Casimir bounds for Cr₉ as a fan of 7 triangles

All 9 sites are Cr³⁺ (s = 3/2). H = Σ J Sᵢ·Sⱼ over 15 bonds (model values, cm⁻¹):
J = 20 on 1–9, 2–9, 3–9, 6–9, 7–9, 8–9
J = 10 on 1–2, 2–3, 6–7, 7–8
J = 8 on 4–9, 5–9
J = 6 on 3–4, 4–5, 5–6
Bound E₀, the lowest of its 262,144 energies, by splitting H into solvable pieces.

Bounds are rounded outwards (lower ones down, upper ones up). Gaps, the slack and its shares come from the printed numbers.

If H is a sum of pieces, E₀ is at least the sum of their lowest eigenvalues. S(A) sums the spins on the sites A, so S(A)² = Σ s(s+1) + 2Σ Sᵢ·Sⱼ. Two such spins of sizes a and b, coupled to c (written a ⊗ b → c), have S(A)·S(B) = [c(c+1) − a(a+1) − b(b+1)]/2. Images are under (1 8)(2 7)(3 6)(4 5).

Minimizing each bond, E₀ ≥ −4×10×(3/2)×(3/2 + 1) − 6×20×(3/2)×(3/2 + 1) − 3×6×(3/2)×(3/2 + 1) − 2×8×(3/2)×(3/2 + 1) = −727.5. That would need S₉·S(1…8) = −8×3.75 = −30, below its minimum −19.5.

A star is a site with some of its neighbours. A linear program shares the couplings among stars:
  8 S₉·S(1…8) ≥ −8×(3/2)×(12 + 1) = −156
  5 S₉·S(1,2,3,6,7,8) ≥ −5×(3/2)×(9 + 1) = −75
  4 S₉·S(1,3,6,8) ≥ −4×(3/2)×(6 + 1) = −42
  7 S₂·S(1,3,9) ≥ −7×(3/2)×(9/2 + 1) = −57.75; likewise S₇·S(6,8,9)
  3 S₃·S(2,4,9) ≥ −3×(3/2)×(9/2 + 1) = −24.75; likewise S₆·S(5,7,9)
  3 S₁·S(2,9) ≥ −3×(3/2)×(3 + 1) = −18; likewise S₈·S(7,9)
  3 S₄·S(3,5) ≥ −3×(3/2)×(3 + 1) = −18; likewise S₅·S(4,6)
Pairs in several pieces get their full J: 7 + 3 = 10 on 1–2, 2–3; 8 + 5 + 4 + 3 = 20 on 1–9, 3–9; 8 + 7 + 5 = 20 on 2–9; 2×3 = 6 on 3–4, 4–5 (and pairs equivalent by symmetry). So E₀ ≥ −156 − 75 − 42 − 2×57.75 − 2×24.75 − 2×18 − 2×18 = −510. No weights do better: ⟨Sᵢ·Sⱼ⟩ = −3.75 on 1–2, 7–8; −2.25 on 1–9, 2–3, 2–9, 4–9, 5–9, 6–7, 7–9, 8–9; −3 on 3–4, 3–9, 4–5, 5–6, 6–9 obeys all such inequalities at this energy. But it makes S(1,2,9)² = 11.25 + 2×(−3.75 − 2×2.25) = −5.25, below its minimum 0.75.

Adding triangles:
  4 S₉·S(1,3,8) ≥ −4×(3/2)×(9/2 + 1) = −33; likewise S₉·S(1,6,8)
  5 S(1,2,9)² ≥ 5×(1/2)×(3/2) = 3.75; likewise S(7,8,9)²
  5 S(2,3,9)² ≥ 5×(1/2)×(3/2) = 3.75; likewise S(6,7,9)²
  3 S(3,4,9)² ≥ 3×(1/2)×(3/2) = 2.25; likewise S(5,6,9)²
  S(4,5,9)² ≥ (1/2)×(3/2) = 0.75
  2 S₉·S(1,8) ≥ −2×(3/2)×(3 + 1) = −12
  4 S₄·S₅ ≥ −4×(3/2)×(3/2 + 1) = −15
Pairs in several pieces get their full J: 10 + 2×4 + 2 = 20 on 1–9; 2×10 = 20 on 2–9; 10 + 6 + 4 = 20 on 3–9; 4 + 2 = 6 on 4–5; 6 + 2 = 8 on 4–9 (and pairs equivalent by symmetry). Subtract the squares' s(s+1) terms, 81×3.75 = 303.75. So E₀ ≥ −2×33 + 2×3.75 + 2×3.75 + 2×2.25 + 0.75 − 12 − 15 − 303.75 = −376.5. Bicliques such as S(1,3)·S(2,9) gain nothing.

S(A)², S(B)² and S(A)·S(B) commute, so mixed pieces are solvable too, bonded or not:
  8 S₉·S(1…8) + S(1…8)² is least at 3/2 ⊗ 6 → 9/2: 8×(−21/2) + 42 = −42
  12 S₉·S(1,2,3,6,7,8) + (19/11) S(1,2,3,6,7,8)² is least at 3/2 ⊗ 5 → 7/2: 12×(−9) + (19/11)×30 = −618/11
  −(60/11) S(1,2,3)·S(6,7,8) + (25/11) S(1,2,3)² + (25/11) S(6,7,8)² is least at 9/2 ⊗ 9/2 → 9: −(60/11)×(81/4) + (25/11)×(99/4) + (25/11)×(99/4) = 45/22
  −2 S₁·S(3,4,5) + S(3,4,5)² is least at 3/2 ⊗ 3/2 → 3: −2×(9/4) + (15/4) = −3/4 [2 images]
  −4 S₃·S(1,5) ≥ −4×(3/2)×3 = −18; likewise S₆·S(4,8)
  −4 S₁·S₃ ≥ −4×(3/2)×(3/2) = −9; likewise S₆·S₈
  −2 S₂·S₄ ≥ −2×(3/2)×(3/2) = −9/2; likewise S₅·S₇
  −2 S₂·S₅ ≥ −2×(3/2)×(3/2) = −9/2; likewise S₄·S₇
  2 S₃·S₄ ≥ −2×(3/2)×(3/2 + 1) = −15/2; likewise S₅·S₆
Pairs in several pieces get their full J: 50/11 + 38/11 + 2 = 10 on 1–2, 2–3; 50/11 + 38/11 + 2 − 2 − 2×4 = 0 on 1–3; 2 − 2 = 0 on 1–4, 1–5, 2–4, 2–5; 38/11 + 2 − 60/11 = 0 on 1–6, 1–7, 1–8, 2–6, 2–7, 3–6; 12 + 8 = 20 on 1–9, 2–9, 3–9; 3×2 = 6 on 3–4, 4–5; 2×2 − 4 = 0 on 3–5 (and pairs equivalent by symmetry). Subtract the squares' s(s+1) terms, 38×(15/4) = 285/2. So E₀ ≥ −42 − 618/11 + 45/22 − 2×3/4 − 2×18 − 2×9 − 2×9/2 − 2×9/2 − 2×15/2 − 285/2 = −7197/22.

Any state's mean energy bounds E₀ from above. A collinear state with 4, 9 down frustrates 1–2, 2–3, 4–9, 5–6, 6–7, 7–8 and gives −6×45 − 18 − 2×13.5 + 13.5 + 18 + 4×22.5 = −193.5. In a coupled state Sᵢ acts as gᵢS(A) (projection theorem), with g = 1 at first. Joining A to B adds the energy K times the product S(A)·S(B), where K = Σ J gᵢgⱼ over the bonds between them:
  Align S(1,3) to 3: g = 1/2.
  Align S(6,8) to 3: g = 1/2.
  S₄ with S₅, 3/2 ⊗ 3/2 → 0: product (0 − 3.75 − 3.75)/2 = −3.75, K = 6, energy −22.5.
  S(6,8) with S₇, 3 ⊗ 3/2 → 5/2: product (8.75 − 12 − 3.75)/2 = −3.5, K = 2×10×(1/2) = 10, energy −35; g scales by (12 − 3.5)/8.75 = 34/35 and 1/35.
  S(1,3) with S₂, 3 ⊗ 3/2 → 5/2: product (8.75 − 12 − 3.75)/2 = −3.5, K = 2×10×(1/2) = 10, energy −35; g scales by (12 − 3.5)/8.75 = 34/35 and 1/35.
  S(1,2,3) with S(6,7,8), 5/2 ⊗ 5/2 → 5: product (30 − 8.75 − 8.75)/2 = 6.25, K = 0, energy 0; g scales by 1/2 and 1/2.
  S(1,2,3,6,7,8) with S₉, 5 ⊗ 3/2 → 7/2: product (15.75 − 30 − 3.75)/2 = −9, K = 4×20×(17/70) + 2×20×(1/70) = 20, energy −180.
So E₀ ≤ −22.5 − 2×35 − 180 = −272.5, with S = 7/2 carried by S(1,2,3,6,7,8,9).

method | certified E₀ | relative gap to −283.46
15 bonds | ≥ −727.50 | 157%
+ 273 stars | ≥ −510.00 | 80%
+ 7 triangles | ≥ −376.50 | 33%
+ 6 bicliques | ≥ −376.50 | 33%
15 pieces as above | ≥ −327.14 | 15%
best mixed pieces found (0.3 s) | ≥ −300.02 | 5.8%
SDP, ⟨O†O⟩ ≥ 0 for O linear in the spins (20 moments, <0.1 s) | ≥ −389.58 | 37%
SDP, O quadratic (366 moments, 0.3 s) | ≥ −288.23 | 1.7%
collinear | ≤ −193.50 | 32%
coupled | ≤ −272.50 | 3.9%
matrix-product state (80 multiplets kept, S = 7/2, 2 s) | ≤ −283.46 | 0

Uncertified ⟨Sᵢ·Sⱼ⟩, averaged over images, in the matrix-product state (coupled state in brackets): −1.53 (−1.75) on 1–2, −2.20 (−2.19) on 1–9, −1.96 (−1.75) on 2–3, −0.31 (−0.13) on 2–9, −1.61 (0.00) on 3–4, −1.81 (−2.19) on 3–9, −3.15 (−3.75) on 4–5, −0.16 (0.00) on 4–9. The last split's slack, −283.46 + 327.14 = 43.68, divides among its pieces by how far their means in that state (from unrounded correlations) exceed their minima:
piece | mean | minimum | share with images
−2 S₂·S₅ | 3.45 | −4.5 | 36%
2 S₃·S₄ | −3.2 | −7.5 | 20%
−(60/11) S(1,2,3)·S(6,7,8) + (25/11) S(1,2,3)² + (25/11) S(6,7,8)² | 8.9 | 45/22 | 16%
−4 S₃·S(1,5) | −14.6 | −18 | 16%
−2 S₂·S₄ | −3.58 | −4.5 | 4%
−2 S₁·S(3,4,5) + S(3,4,5)² | 0.03 | −0.75 | 4%
12 S₉·S(1,2,3,6,7,8) + (19/11) S(1,2,3,6,7,8)² | −55.0 | −618/11 | 3%
−4 S₁·S₃ | −8.62 | −9 | 2%
8 S₉·S(1…8) + S(1…8)² | −41.75 | −42 | 1%
Rounding makes the shares total 102%.